40 spins with all-to-all anisotropic exchange: bounds from sums of squares

40 spins ½ in a fully symmetric state have ferromagnetic couplings along x and ferromagnetic ones along y, in a field (0, 0, 200). On the 41 states of S = 20, with [S_x, S_y] = iS_z,
H = −S_x² − 3 S_y² − 200 S_z.
Bound the lowest eigenvalue E.

Bounds are rounded outwards (lower ones down, upper ones up). Gaps come from the printed numbers, unless stated otherwise.

A coherent state along the unit vector n has ⟨S_x²⟩ = 390 n_x² + 10, so ⟨H⟩ = −390 n_x² − 1170 n_y² − 4000 n_z − 40. At n = (0, 0, 1), E ≤ −4040.00. At the unrounded minimum the curvatures of ⟨H⟩/S are 83.00 and 161.0, so harmonic fluctuations would lower its −4040.000 by (√161.0 − √83.00)²/4, to −4043.201 (uncertified). With m the projection on the unrounded best n, the states m = 19 and 18 lie 122 and 248 above m = 20, and |⟨20|H|18⟩| ≈ 27.9. Mixing m ≥ 18 gives E ≤ −4043.106, m ≥ 16 gives E ≤ −4043.209 and m ≥ 12 gives E ≤ −4043.212.

Berezin–Lieb. H is an integral over coherent-state projectors, which resolve the identity, of a function found by S_x → 21 n_x and S_x² → 21·21.5 n_x² − 10.5. So E is at least that function's minimum on the sphere. The function is −451.5 n_x² − 1354.5 n_y² − 4200 n_z + 42. Adding 2099.475 (n² − 1) and completing squares, E ≥ 42 − 2099.475 − 2100²/2099.475 ≥ −4158.01.

Real squares. Adding 4.88 times the Casimir S_x² + S_y² + S_z² = 420 gives H + 2049.6 = 3.88 S_x² + 1.88 S_y² + 4.88 S_z² − 200 S_z. Completing each square, E ≥ −2049.6 − 100²/4.88 ≥ −4098.79. Equality would need the sharp values S_x = 0, S_y = 0 and S_z ≈ 20.5, against ΔS_x ΔS_y ≥ |⟨S_z⟩|/2 ≈ 10.25.

Complex squares are positive too, and bring in the commutators:
A = 3.938 S_x + 2.762 iS_y, A†A = 15.507844 S_x² + 7.628644 S_y² − 10.876756 S_z,
B = 4.938 S_z − 98.619, B†B = 24.383844 S_z² − 973.961244 S_z + 9725.707161.
With 4.938 times the Casimir,
H + 2073.96 = 3.938 S_x² + 1.938 S_y² + 4.938 S_z² − 200 S_z = A†A/3.938 + B†B/4.938 + r S_y² − 98.619²/4.938,
where r = 1.938 − 2.762²/3.938 ≈ 0.00081 > 0. So E ≥ −2073.96 − 98.619²/4.938 ≥ −4043.53.

Diagonalization gives E ≤ −4043.21214, which is about 3.21 below the best coherent state's −4040.000. Gaps are shares of that 3.21. The ground state's unrounded moments give ⟨A†A/3.938⟩ ≈ 0.029, ⟨B†B/4.938⟩ ≈ 0.27 and ⟨r S_y²⟩ ≈ 0.011. The best sums of squares of polynomials of degree d in the spin give these bounds, beside the (uncertified) moments of their dual solutions. Each row has its own certificate, which isn't printed, so d = 1 can beat the rounded squares above.
d | operators | E ≥ | gap | ⟨S_x²⟩ | ⟨S_y²⟩ | ⟨S_z²⟩ | ⟨S_z⟩ | time
1 | 4 | −4043.51244 | 9.4% | 7.00 | 14.23 | 398.76 | 19.97 | 30 ms
2 | 9 | −4043.21215 | 0.00031% | 7.23 | 13.79 | 398.98 | 19.97 | 70 ms
exact | – | −4043.21215 | – | 7.23 | 13.79 | 398.98 | 19.97 | –

For other spins, with the linear terms multiplied by S/20, the energy, that scale and each method's gap are below. The row S = 20 uses the figures above, and the others unrounded ones.
S | E ≤ | scale | Berezin–Lieb | real squares | d = 1 | d = 2
5 | −260.66 | 0.666 | 4104% | 1981% | 41% | ≤0.01%
10 | −1021.50 | 1.51 | 3749% | 1812% | 19% | ≤0.01%
20 | −4043.21 | 3.21 | 3576% | 1731% | 9.4% | 0.00031%
40 | −16086.63 | 6.64 | 3485% | 1689% | 4.6% | ≤0.01%
80 | −64173.49 | 13.5 | 3442% | 1669% | 2.3% | ≤0.01%